Lowest level of a polyomino of 17 squares with free and hard walls

· A B · · ·
· C D E · ·
· F G H I ·
J K L M N O
P Q · · · ·

In the union of these 17 unit squares, a particle has the energy ∫|∇ψ|² + ∮αψ², so that ∂ψ/∂n + αψ = 0 on the boundary. Here α = ∞ (hard, ψ = 0) along the top of J, the bottom of LMNO and the right of I; and α = 0 (free, or Neumann) on every other wall. Bound the lowest eigenvalue λ, in the continuum. Where is the coarse lower bound's slack?

Bounds are rounded outwards (lower ones down, upper ones up). Gaps come from the printed bounds.

Along a straight run of squares, the energy per unit probability is at least the lowest level of an interval with the same length and end coefficients.

direction | runs | length | α at the ends | level ≥
along x | AB, PQ | 2 | 0, 0 | 0
along x | CDE | 3 | 0, 0 | 0
along x | FGHI | 4 | 0, ∞ | 0.154
along x | JKLMNO | 6 | 0, 0 | 0
along y | ACFKQ | 5 | 0, 0 | 0
along y | BDGL | 4 | 0, ∞ | 0.154
along y | EHM | 3 | 0, ∞ | 0.274
along y | IN, JP | 2 | 0, ∞ | 0.616
along y | O | 1 | 0, ∞ | 2.467

No square's two runs are cheaper than A's, so slicing gives only λ ≥ 0.

From above, try a piecewise bilinear ψ with these corner values:

 · 18 18 17  ·  ·  ·
 · 16 16 14 11  ·  ·
 · 11 11 10  7  0  ·
 0  0  5  5  3  0  0
 1  1  0  0  0  0  0
 1  1  1  ·  ·  ·  ·

Summed over A to Q, ∫|∇ψ|² = (24 + 52 + 150 + 136 + 150 + 496 + 184 + 160 + 190 + 6 + 84 + 150 + 106 + 36 + 0 + 0 + 4)/6 = 964/3 and ∫ψ² = (10416 + 9532 + 6636 + 5920 + 4044 + 1882 + 2254 + 1486 + 316 + 12 + 114 + 300 + 196 + 36 + 0 + 36 + 22)/36 = 21601/18. So λ ≤ 5784/21601 ≤ 0.2678.

Hersch's method gives each shared edge its own number p, and adds p∫ψ² over that edge to the energy on one side and −p∫ψ² on the other, which changes nothing in total. Each square then separates into intervals with these Robin coefficients at their ends (α at walls), and λ is at least the lowest square's level. The table gives each interval's two coefficients and its ground state, with rounded constants and coordinates measured within the square, and adds up the exact levels, each rounded down.

square | x ends: ground state | y ends: ground state | level ≥
A | (0, 0.04): cos(0.199x) | (0.17, 0): cos(0.401(1−y)) | 0.039 + 0.160 = 0.199
B | (−0.04, 0): cosh(0.201(1−x)) | (0.27, 0): cos(0.497(1−y)) | −0.041 + 0.247 = 0.206
C | (0, 0.06): cos(0.243x) | (0.39, −0.17): cos(0.378y − 0.80) | 0.058 + 0.143 = 0.201
D | (−0.06, 0.28): cos(0.435x + 0.14) | (0.39, −0.27): sin(0.119y + 0.30) | 0.189 + 0.014 = 0.203
E | (−0.28, 0): cosh(0.555(1−x)) | (0.62, 0): cos(0.715(1−y)) | −0.309 + 0.510 = 0.201
F | (0, 0.09): cos(0.296x) | (0.85, −0.39): sin(0.334y + 0.37) | 0.087 + 0.111 = 0.198
G | (−0.09, 0.26): cos(0.372x + 0.24) | (0.75, −0.39): sin(0.245y + 0.32) | 0.138 + 0.060 = 0.198
H | (−0.26, 1.13): sin(0.666(1−x) + 0.53) | (0.96, −0.62): sinh(0.479y + 0.55) | 0.443 − 0.230 = 0.213
I | (−1.13, ∞): sinh(0.633(1−x)) | (0.76, 0): cos(0.775(1−y)) | −0.401 + 0.601 = 0.200
J | (0, −1.11): cosh(1.29x) | (−0.28, ∞): sin(1.37(1−y)) | −1.668 + 1.874 = 0.206
K | (1.11, 0.62): cos(1.21x − 0.74) | (−0.16, −0.85): cosh(1.13y − 0.14) | 1.472 − 1.269 = 0.203
L | (−0.62, 0.39): cosh(0.714(1−x) + 0.61) | (∞, −0.75): sin(0.845y) | −0.510 + 0.713 = 0.203
M | (−0.39, 0.81): sin(0.302(1−x) + 0.36) | (∞, −0.96): sin(0.345y) | 0.091 + 0.119 = 0.210
N | (−0.81, 1.36): sinh(0.684(1−x) + 0.55) | (∞, −0.76): sin(0.828y) | −0.469 + 0.686 = 0.217
O | (−1.36, 0): cosh(1.50(1−x)) | (∞, 0): sin(πy/2) | −2.256 + 2.467 = 0.211
P | (0, −0.05): cosh(0.225x) | (0, 0.28): cos(0.506y) | −0.051 + 0.255 = 0.204
Q | (0.05, 0): cos(0.222(1−x)) | (0, 0.16): cos(0.390y) | 0.049 + 0.151 = 0.200

Hence λ ≥ 0.198, set by F and G. Subdividing tightens this. Each row below uses the optimal p on its grid for the lower bound, and Rayleigh–Ritz with piecewise biquadratic functions for the upper one. Graded parts grow as 1:3:5:… from both ends.

parts per side | numbers p | functions | lower | upper | gap/upper | time
1 | 23 | 76 | 0.202 | 0.245 | 18% | 10 ms
2 equal | 114 | 290 | 0.213 | 0.240 | 11% | 20 ms
4 graded | 500 | 1126 | 0.223 | 0.235 | 5.1% | 60 ms
8 graded | 2088 | 4430 | 0.2282 | 0.2330 | 2.1% | 0.2 s
16 graded | 8528 | 17566 | 0.2303 | 0.2322 | 0.82% | 1.3 s

With undivided squares, the best p makes all 17 levels equal, and their Lagrange multipliers act as probabilities. On the best trial state the 17 inequalities have a total slack of 0.2322 − 0.202 ≈ 0.030. The shares, uncertified, are:

square | multiplier | trial probability | slack
A | 20.9% | 23.2% | 0.4%
B | 19.8% | 21.7% | 1.8%
C | 14.9% | 15.3% | 2.6%
D | 12.5% | 13.3% | 1.4%
E | 8.4% | 8.9% | 5.0%
F | 6.9% | 5.6% | 34.3%
G | 5.7% | 5.3% | 3.2%
H | 3.0% | 3.1% | 2.7%
K | 2.0% | 0.8% | 26.6%
L | 1.1% | 0.8% | 5.8%
I | 0.4% | 0.5% | 2.6%
Q | 1.7% | 0.4% | 3.2%
P | 1.6% | 0.4% | 0.1%
J | 0.6% | 0.2% | 9.0%
N | 0.1% | 0.1% | 1.1%
the other two together | 0.4% | 0.4% | 0.2%